Spin-polarized electrons in the n = 2 Landau level at ν = 1/5 with Coulomb repulsion: bounds in the thermodynamic limit

Spin-polarized electrons are restricted to the n = 2 Landau level of the infinite plane, at filling ν = 1/5. In units of the magnetic length ℓ and e²/ℓ, the potential's Fourier transform is 2πf(q)/q with f = 1, the level's form factor is F(q) exp(−q²/4) with F = 1 − q² + (1/8) q⁴, and a uniform background cancels the q = 0 term. Bound e, the least energy per particle of a translation-invariant state.

Bounds are rounded outwards (lower ones down, upper ones up). Gaps come from the printed numbers.

A full level has the exchange energy −X, with X = ½∫ f F² exp(−q²/2) dq ≈ 0.40146 (rounded up), and uniform Hartree–Fock has e₀ = −νX ≈ −0.0803. Fourier components b_G of the local filling add Σ b_G² U(G)/(2ν), where U is the direct minus the exchange potential. These periodic states (the crystals are triangular), averaged over translations, bound e from above. Each shows its first shells with |b_G| > 0.002, with U at the unrounded G, and r collects the other shells and the rounding.
Stripes of wave number 1, G ≈ 1.00, 2.00, 3.00: e₀ + (5/2)·[2·0.187²·(−0.472) + 2·0.151²·(−0.361) + 2·0.101²·(−0.343) + r] ≤ −0.228, with r ≈ −0.003.
Electron crystal, G ≈ 1.20, 2.09, 2.41: e₀ + (5/2)·[6·0.139²·(−0.446) + 6·0.067²·(−0.365) + 6·0.047²·(−0.369) + r] ≤ −0.2496, with r ≈ −0.0013.
Two-electron bubbles, G ≈ 0.85, 1.48, 1.70: e₀ + (5/2)·[6·0.137²·(−0.422) + 6·0.053²·(−0.381) + 6·0.027²·(−0.356) + r] ≤ −0.240, with r ≈ −0.00877.
Three-electron bubbles, G ≈ 0.70, 1.20, 1.39: e₀ + (5/2)·[6·0.136²·(−0.236) + 6·0.050²·(−0.446) + 6·0.023²·(−0.398) + r] ≤ −0.191, with r ≈ −0.0103.

The pair projector on relative angular momentum m has the Fourier transform 4π L_m(q²) exp(−q²/2), with Laguerre's L_m. A positive-definite interaction costs at least its Hartree energy less its self-energy, which for that projector is ν − (−1)^m per particle. Pairs with even m don't occur, so their energies can be changed freely, and the others can be lowered. So add any pair energies w_m with w_m ≤ 0 for odd m and P(q) = f F² + 2q Σ w_m L_m(q²) ≥ 0 for q ≥ 0. Then e ≥ −X − (4/5) Σ_even w_m + (6/5) Σ_odd w_m.
With w₀, …, w₆ = −0.0848, 0, −0.0456, −0.0195, −0.0661, −0.013, 0, Σ w_m L_m(x) = −0.229 + 0.4791 x − 0.6307 x²/2! + 0.4139 x³/3! − 0.1311 x⁴/4! + 0.013 x⁵/5!, at x = q². An exact root count shows P ≥ 0, with local minima of 0.00025 at q ≈ 1.10, 0.00031 at q ≈ 2.30 and 0.093 at q ≈ 3.65. So e ≥ −0.40146 + (−4/5)·(−0.1965) + (6/5)·(−0.0325) ≥ −0.2833.
With w₀, …, w₈ = −0.0949, 0, −0.0501, −0.0242, −0.0731, −0.0185, −0.0054, −0.0013, 0.0001, Σ w_m L_m(x) = −0.2674 + 0.5984 x − 0.8518 x²/2! + 0.6495 x³/3! − 0.2851 x⁴/4! + 0.0726 x⁵/5! − 0.0117 x⁶/6! + 0.0005 x⁷/7! + 0.0001 x⁸/8!, at x = q². An exact root count shows P ≥ 0, with local minima of 0.00036 at q ≈ 1.16, 0.0014 at q ≈ 2.19 and 0.067 at q ≈ 3.25. So e ≥ −0.40146 + (−4/5)·(−0.2234) + (6/5)·(−0.044) ≥ −0.2756.

The table gives the best such bound, with w_m to six places, as more m are used, so its rows are separate certificates that can beat the more coarsely rounded working above. It also describes the dual optimum (uncertified): the rings where P = 0, which carry all its structure factor, and its pairs per particle in each channel, which would be 2/5 without correlations.
m ≤ | e ≥ | gap | first rings, q | pairs, m = 1, 3, … | time
0 | −0.4015 | 90% | – | – | 40 ms
2 | −0.4015 | 90% | – | – | 0.2 s
4 | −0.4015 | 90% | – | – | 0.2 s
6 | −0.2831 | 20% | 1.10, 2.30, 3.65 | 0.22, 0, 0 | 0.3 s
8 | −0.2750 | 15% | 1.16, 2.20, 3.29 | 0.07, 0, 0, 0 | 0.1 s
12 | −0.2746 | 15% | 1.18, 2.21, 3.25 | 0.04, 0, 0, 0 | 0.5 s
20 | −0.2745 | 15% | 1.18, 2.18, 2.73 | 0.04, 0, 0, 0 | 1 s
32 | −0.2743 | 15% | 1.17, 2.10, 2.41 | 0.05, 0, 0, 0 | 1 s
So −0.2743 ≤ e ≤ −0.2496, with the lower bound from the row m ≤ 32, whose own certificate isn't printed. Gaps are shares of e₀ − (−0.2496) = 0.1693, and include the trial state's error.

Other fillings, with m ≤ 20:
ν | e ≥ | e ≤ | best state tried
1/6 | −0.2639 | −0.2460 | electron crystal
1/4 | −0.2881 | −0.2639 | two-electron bubbles
1/3 | −0.3088 | −0.2807 | two-electron bubbles
2/5 | −0.3241 | −0.2914 | three-electron bubbles
1/2 | −0.3392 | −0.3070 | stripes of wave number 1